Three lower bounds compared for a linear rotor in an axial field

(a) A linear rotor has H = L² + V with V = (1/4) cos θ + 2 cos²θ, in units of its rotational constant. E₀ is its lowest energy. Bound E₀ by a solvable potential, by a factorization and by Temple's inequality.
(b) As in (a), with V = 4 cos θ + 2 cos²θ.

Bounds are rounded outwards (lower ones down, upper ones up), and energy variances are rounded up. Gaps, percentages and ratios of misses come from the rounded numbers as printed.

(a) The ground state has no node, so work among functions of θ alone. Here ∇²ψ = ψ″ + ψ′ cot θ, with weight sin θ. With c = cos θ ∈ [−1, 1], V = 2c² + c/4.

Without V, level n is n(n + 1). Since
  V + 1/96 = 2c² + c/4 + 1/96 = 2(c + 1/16)² + 1/384 ≥ 0
min–max gives E₀ ≥ −1/96.

For real W(θ), integrating ‖ψ′ + Wψ‖² by parts gives H = A†A + U, with A = d/dθ + W and U = V + div W − W², where div W = W′ + W cot θ. As A†A ≥ 0, E₀ ≥ inf U, and a number lies under U if the difference can be written with no negative term. With W = (bc + a) sin θ, U = b²c⁴ + 2abc³ + (a² − b² + 3b + 2)c² + (−2ab + 2a + 1/4)c − a² − b, and inf U is largest near a = −0.0860 and b = −0.606. For W = (−7c/12 − 1/12) sin θ,
  div W = −7c²/4 − c/6 + 7/12 and W² = −49c⁴/144 − 7c³/72 + c²/3 + 7c/72 + 1/144
  U = 49c⁴/144 + 7c³/72 − c²/12 − c/72 + 83/144
  U − 17/30 = 49c⁴/144 + 7c³/72 − c²/12 − c/72 + 7/720 = (49/144)(c² + c/7 − 1/6)² + (5/216)(c + 1/20)² + 11/51840 ≥ 0
so E₀ ≥ 17/30 > 0.56666.

Let E₁ be the next level in this sector. Without V, level n is n(n + 1). Since
  V + 1/96 = 2c² + c/4 + 1/96 = 2(c + 1/16)² + 1/384 ≥ 0
min–max gives E₁ ≥ 2 − 1/96 = 191/96 > 19/10. If E₁ ≥ ρ, then (H − E₀)(H − ρ) ≥ 0, so a state of mean energy η < ρ and variance σ² gives Temple's bounds η − σ²/(ρ − η) ≤ E₀ ≤ η.

For ψ = 1 − 2c/25 − 7c²/25, (H − 1)ψ = −14c⁴/25 − 23c³/100 + 29c²/50 + 17c/100 − 11/25. Averaging over the normalized measure, ⟨cⁿ⁺²⟩/⟨cⁿ⟩ = (n + 1)/(n + 3) and odd moments vanish, so ⟨c²⟩ = 1/3, ⟨c⁴⟩ = 1/5, ⟨c⁶⟩ = 1/7 and ⟨c⁸⟩ = 1/9. Then
  ‖ψ‖² = ⟨49c⁴/625 + 28c³/625 − 346c²/625 − 4c/25 + 1⟩ = 49/3125 − 346/1875 + 1 = 7792/9375
  (ψ, (H − 1)ψ) = ⟨98c⁶/625 + 273c⁵/2500 − 88c⁴/125 − 81c³/250 + 431c²/625 + 513c/2500 − 11/25⟩ = 14/625 − 88/625 + 431/1875 − 11/25 = −616/1875
  ‖(H − 1)ψ‖² = ⟨196c⁸/625 + 161c⁷/625 − 5967c⁶/10000 − 1143c⁵/2500 + 751c⁴/1000 + 999c³/2500 − 963c²/2000 − 187c/1250 + 121/625⟩ = 196/5625 − 5967/70000 + 751/5000 − 321/2000 + 121/625 = 5233/39375
so η = 1 + (−616/1875)/(7792/9375) = 589/974 and σ² = (5233/39375)/(7792/9375) − (385/974)² < 0.00366. Thus E₀ ≥ 589/974 − 0.00366/(19/10 − 589/974) > 0.60189.

So 0.60189 ≤ E₀ ≤ 0.60473, a gap of 0.46% of the zero-point energy (0.612). Numerically (uncertified) E₀ ≈ 0.604498. On the same scale the lower bounds −0.01042, 0.56666 and 0.60189 miss it by 100%, 6.2% and 0.43%, and the upper by 0.038%. Here Temple's inequality comes 0.037838/0.002608 ≈ 15 times closer than the factorization.

(b) With c = cos θ ∈ [−1, 1], V = 2c² + 4c.

Without V, level n is n(n + 1). Since
  V + 2 = 2c² + 4c + 2 = 2(c + 1)² ≥ 0
min–max gives E₀ ≥ −2.

With W = (bc + a) sin θ, U = b²c⁴ + 2abc³ + (a² − b² + 3b + 2)c² + (−2ab + 2a + 4)c − a² − b, and inf U is largest near a = −1.14 and b = −0.539. For W = (−c/2 − 11/10) sin θ,
  div W = −3c²/2 − 11c/5 + 1/2 and W² = −c⁴/4 − 11c³/10 − 24c²/25 + 11c/10 + 121/100
  U = c⁴/4 + 11c³/10 + 73c²/50 + 7c/10 − 71/100
  U + 513/625 = (c + 2/5)²[(c + 1)(c/4 + 13/20) + 1/25] + (1/100)(c + 1/5)² ≥ 0
so E₀ ≥ −513/625 = −0.8208.

Without V, level n is n(n + 1). Since
  V + 2 = 2c² + 4c + 2 = 2(c + 1)² ≥ 0
min–max gives E₁ ≥ 2 − 2 = 0.

For ψ = 1 − 5c/4 + 5c²/12, (H + 1)ψ = 5c⁴/6 − 5c³/6 − c²/12 + c/4 + 1/6. Averaging over the normalized measure, ⟨cⁿ⁺²⟩/⟨cⁿ⟩ = (n + 1)/(n + 3) and odd moments vanish, so ⟨c²⟩ = 1/3, ⟨c⁴⟩ = 1/5, ⟨c⁶⟩ = 1/7 and ⟨c⁸⟩ = 1/9. Then
  ‖ψ‖² = ⟨25c⁴/144 − 25c³/24 + 115c²/48 − 5c/2 + 1⟩ = 5/144 + 115/144 + 1 = 11/6
  (ψ, (H + 1)ψ) = ⟨25c⁶/72 − 25c⁵/18 + 265c⁴/144 − 5c³/8 − 47c²/144 + c/24 + 1/6⟩ = 25/504 + 53/144 − 47/432 + 1/6 = 719/1512
  ‖(H + 1)ψ‖² = ⟨25c⁸/36 − 25c⁷/18 + 5c⁶/9 + 5c⁵/9 − 19c⁴/144 − 23c³/72 + 5c²/144 + c/12 + 1/36⟩ = 25/324 + 5/63 − 19/720 + 5/432 + 1/36 = 961/5670
so η = −1 + (719/1512)/(11/6) = −2053/2772 and σ² = (961/5670)/(11/6) − (719/2772)² < 0.0252. Thus E₀ ≥ −2053/2772 − 0.0252/(2053/2772) > −0.7747.

So −0.7747 ≤ E₀ ≤ −0.7406, a gap of 2.7% of the zero-point energy (1.26). Numerically (uncertified) E₀ ≈ −0.74363. On the same scale the lower bounds −2.0000, −0.8208 and −0.7747 miss it by 100%, 6.1% and 2.5%, and the upper by 0.24%. Here Temple's inequality comes 0.07717/0.03107 ≈ 2.5 times closer than the factorization.